When do the charges 1 and −1 bind the state (0,3,3)?

An electron in ℝ³ has H = −½Δ − 1/r_A + 1/r_B in atomic units, with A and B fixed R apart. In ξ = (r_A+r_B)/R and η = (r_B−r_A)/R, that state has axial angular momentum m = 3, no node in ξ and 3 nodes in η. We enclose the critical distance R* beyond which its energy E is negative.

Bounds are rounded outwards (lower ones down, upper ones up). Gaps and percentages come from the printed bounds, and the last table's shares are rounded down.

Far apart it is A's n = 7 parabolic state with n₁ = 0 and n₂ = 3, and E ≈ −1/98 + 1/R + 63/(2R²), whose first two terms cancel at R = 98. By scaling, a level once bound stays so as R grows. At zero energy, 2r_Ar_B·H splits into X = −∂(ξ²−1)∂ + 9/(ξ²−1) and Y = −∂(1−η²)∂ + 9/(1−η²) − 2Rη. X is the hyperbolic plane's Laplacian, with the spectrum [¼, ∞). So there are infinitely many levels with 3 η nodes if Y's fourth eigenvalue β is under −¼, and none otherwise.
On series Σ (2l+1)uₗPₗ⁽³⁾(η) of associated Legendre functions, Y has the form Σ C(l+3,6)[(2l+1)(l²+l−2R)uₗ² + 2R(l+4)(uₗ−uₗ₊₁)²], C being a binomial. Dropping squares lowers every eigenvalue, setting coefficients to zero raises it, and the negative pivots of Gaussian elimination count a form's negative eigenvalues. Forms are shown rounded, but their pivots come from the exact ones.

Take R = 89, and drop the squares that reach l ≥ 16. Y + 0.25 leaves a tail ≥ 94.2 and this matrix:
l | diagonal | to l+1 | pivot
3 | 85.75 | −1246 | 85.8
4 | 1276 | −9968 | −16829
5 | 9317 | −44856 | 15221
6 | 46137 | −149520 | −86053
7 | 177188 | −411180 | 436985
8 | 567452 | −986832 | 180552
9 | 1584429 | −2138136 | −3.81×10⁶
10 | 3972969 | −4276272 | 5.17×10⁶
11 | 9.134×10⁶ | −8018010 | 5.60×10⁶
12 | 1.955×10⁷ | −14254240 | 8.07×10⁶
13 | 39405366 | −24232208 | 1.42×10⁷
14 | 75459566 | −39652704 | 3.42×10⁷
15 | 75476583 | – | 2.95×10⁷
With 3 negative pivots, β ≥ −0.25, so R* ≥ 89.

Take R = 92, and zero the coefficients with l ≥ 16. Y + 0.25 leaves this matrix:
l | diagonal | to l+1 | pivot
3 | 85.75 | −1288 | 85.8
4 | 1276 | −10304 | −18071
5 | 9317 | −46368 | 15192
6 | 46137 | −154560 | −95380
7 | 177188 | −425040 | 427646
8 | 567452 | −1020096 | 145002
9 | 1584429 | −2210208 | −5.59×10⁶
10 | 3972969 | −4420416 | 4.85×10⁶
11 | 9.134×10⁶ | −8288280 | 5.10×10⁶
12 | 1.955×10⁷ | −14734720 | 6.09×10⁶
13 | 39405366 | −25049024 | 3.74×10⁶
14 | 75459566 | −40989312 | −9.22×10⁷
15 | 138260031 | – | 1.56×10⁸
With 4 negative pivots, β < −0.25, so R* < 92.

With R tuned, longer cuts close in on R*:
Legendre terms | R* ≥ | R* < | gap/R* | time
5 | 45.1 | none | – | 5 ms
7 | 55.1 | none | – | 6 ms
9 | 78 | 115 | 41% | 5 ms
11 | 83.5 | 92.7 | 10% | 6 ms
13 | 90.12 | 90.62 | 0.55% | 8 ms
15 | 90.5344 | 90.5401 | 0.0063% | 8 ms
17 | 90.539187 | 90.539213 | 2.9×10⁻⁵% | 8 ms
The estimate 98 was 8.2% too large. Only the dipole moment matters, so for any pair ±q its critical value is between 230.1 and 230.2 debye, at 2.541746 debye to the atomic unit.

Past 90.5, separation at E < 0 encloses the energy:
R | E | share of −1/98, at least | large-R series
100 | [−0.000135, −0.000134] | 1.3% | 0.00295
120 | [−0.00109, −0.00108] | 10% | 0.000317
140 | [−0.00218, −0.00217] | 21% | −0.00145
180 | [−0.00392, −0.00391] | 38% | −0.00368
270 | [−0.00611, −0.00610] | 59% | −0.00607
450 | [−0.00784, −0.00783] | 76% | −0.00783